Anticommuting sets for a compass model in a field on a tree of five sites

Each site has a spin ½ with Pauli matrices X, Y, Z, and a string is a product of these. Enclose the lowest eigenvalue E₀ of
  (a) H = −3Y₁Y₂ − 3X₂X₃ − 2Z₂Z₄ − 3X₄X₅ − Z₁ − Z₂ − Z₃ − Z₄ − Z₅
  (b) H = −4X₁X₂ − 4Z₂Z₃ − 4Y₂Y₄ − 4X₄X₅ − X₁ − X₂ − X₃ − X₄ − X₅

Bounds are rounded outwards (lower ones down, upper ones up). Percentages come from the rounded numbers as printed.

(a) Giving each term its own lowest eigenvalue, E₀ ≥ −16. These terms anticommute:
  Y₁Y₂ with X₂X₃, Z₂Z₄, Z₁, Z₂
  X₂X₃ with Z₂Z₄, Z₂, Z₃
  Z₂Z₄ with X₄X₅
  X₄X₅ with Z₄, Z₅
A sum Σ aP of mutually anticommuting strings squares to Σ a², so it is at least −√(Σ a²). Splitting the terms into such groups,
  −3Y₁Y₂ − 3X₂X₃ − 2Z₂Z₄ ≥ −√(9 + 9 + 4) = −√22
  −3X₄X₅ − Z₅ ≥ −√(9 + 1) = −√10
  −Z₁ − Z₂ − Z₃ − Z₄ ≥ −4 (term by term)
and E₀ ≥ −4 − √10 − √22 ≥ −11.8527.

Putting a = ⟨P⟩ gives Σ⟨P⟩² ≤ 1 on any such set. These inequalities can be added with weights, even where the sets overlap. The weighted sets
  2 × {Y₁Y₂, Z₁}
  3 × {Y₁Y₂, X₂X₃, Z₂}
  2 × {X₂X₃, Z₃}
  5 × {Y₁Y₂, X₂X₃, Z₂Z₄}
  1 × {Z₂Z₄, X₄X₅}
  3 × {X₄X₅, Z₄}
  3 × {X₄X₅, Z₅}
add up to 10⟨Y₁Y₂⟩² + 10⟨X₂X₃⟩² + 6⟨Z₂Z₄⟩² + 7⟨X₄X₅⟩² + 2⟨Z₁⟩² + 3⟨Z₂⟩² + 2⟨Z₃⟩² + 3⟨Z₄⟩² + 3⟨Z₅⟩² ≤ 19. By Cauchy–Schwarz, with each squared coupling divided by its coefficient in that sum,
  ⟨H⟩² ≤ 19·(9/10 + 9/10 + 4/6 + 9/7 + 1/2 + 1/3 + 1/2 + 1/3 + 1/3) = 11476/105,
so E₀ ≥ −10.4545.

For an upper bound, take these blocks side by side (unnormalized, with Z = 1 on ↑):
  3|↑↑↑⟩ + |↑↓↓⟩ − |↓↓↑⟩ on sites 1, 2 and 3, with ⟨Z₁⟩ = ⟨Z₃⟩ = 9/11, ⟨Z₂⟩ = 7/11, ⟨Y₁Y₂⟩ = ⟨X₂X₃⟩ = 6/11
  5|↑↑⟩ + 2|↓↓⟩ on sites 4 and 5, with ⟨Z₄⟩ = ⟨Z₅⟩ = 21/29, ⟨X₄X₅⟩ = 20/29
A term's mean is the product of its parts' means in the blocks. This gives ⟨H⟩ = −3·(6/11) − 3·(6/11) − 2·(7/11)·(21/29) − 3·(20/29) − 9/11 − 7/11 − 9/11 − 21/29 − 21/29 = −3185/319 ≤ −9.9843.

Hence −10.4545 ≤ E₀ ≤ −9.9843, a gap of 4.7% of the trial energy's depth below the spectrum's mean (at 0). Numerically (uncertified) E₀ ≈ −10.0571, so the lower bound has 85% of the slack. In the numerical ground state the sets have Σ⟨P⟩² ≈ 0.95, 0.98, 0.95, 0.87, 0.75, 0.98, 0.98. Equality in the bound would need, among other things, ⟨X₄X₅⟩ ≈ 0.78, ⟨Z₂Z₄⟩ ≈ 0.61 and ⟨Z₁⟩ ≈ 0.91, where that state has 0.70, 0.51 and 0.80.

(b) Term by term, E₀ ≥ −21. These terms anticommute:
  X₁X₂ with Z₂Z₃, Y₂Y₄
  Z₂Z₃ with Y₂Y₄, X₂, X₃
  Y₂Y₄ with X₄X₅, X₂, X₄
Grouping the terms,
  −4X₁X₂ − 4Z₂Z₃ − 4Y₂Y₄ ≥ −√(16 + 16 + 16) = −4√3
  −X₁ − X₂ − X₃ − X₄ − X₅ − 4X₄X₅ ≥ −9 (term by term)
and E₀ ≥ −9 − 4√3 ≥ −15.9283.

The weighted sets
  1 × {X₁}
  1 × {Z₂Z₃, X₃}
  5 × {X₁X₂, Z₂Z₃, Y₂Y₄}
  1 × {Z₂Z₃, Y₂Y₄, X₂}
  1 × {Y₂Y₄, X₄}
  1 × {X₅}
  4 × {Y₂Y₄, X₄X₅}
add up to 5⟨X₁X₂⟩² + 7⟨Z₂Z₃⟩² + 11⟨Y₂Y₄⟩² + 4⟨X₄X₅⟩² + ⟨X₁⟩² + ⟨X₂⟩² + ⟨X₃⟩² + ⟨X₄⟩² + ⟨X₅⟩² ≤ 14. By Cauchy–Schwarz,
  ⟨H⟩² ≤ 14·(16/5 + 16/7 + 16/11 + 16/4 + 1 + 1 + 1 + 1 + 1) = 12274/55,
so E₀ ≥ −14.9387.

For an upper bound, start from the state with X₁ = X₂ = X₃ = X₄ = X₅ = 1. With c = cos θ and s = sin θ, U = exp(iθG/2) has U†PU = cP + i·sPG if P anticommutes with G. Apply U in turn for
  G = Z₂Y₃, c₁ = 4/5, s₁ = 3/5
  G = Y₂Z₄X₅, c₂ = 24/25, s₂ = −7/25
Only products of the fixed strings have nonzero means in the starting state, so ⟨X₁X₂⟩ = ⟨X₂⟩ = c₁c₂ = 96/125, ⟨Z₂Z₃⟩ = s₁c₂ = 72/125, ⟨Y₂Y₄⟩ = −s₂ = 7/25, ⟨X₄X₅⟩ = ⟨X₄⟩ = c₂ = 24/25, ⟨X₁⟩ = ⟨X₅⟩ = 1, ⟨X₃⟩ = c₁ = 4/5. This gives ⟨H⟩ = −4·(96/125) − 4·(72/125) − 4·(7/25) − 4·(24/25) − 1 − 96/125 − 4/5 − 24/25 − 1 = −14.864.

Hence −14.9387 ≤ E₀ ≤ −14.864, a gap of 0.50% of the trial energy's depth below the spectrum's mean (at 0). Numerically E₀ ≈ −14.8968, so the lower bound has 56% of the slack. In the ground state the sets have Σ⟨P⟩² ≈ 1.00, 0.98, 1.00, 1.00, 1.00, 1.00, 1.00. Equality in the bound would need, among other things, ⟨X₂⟩ ≈ 0.94, ⟨X₃⟩ ≈ 0.94 and ⟨Z₂Z₃⟩ ≈ 0.54, where that state has 0.79, 0.84 and 0.52.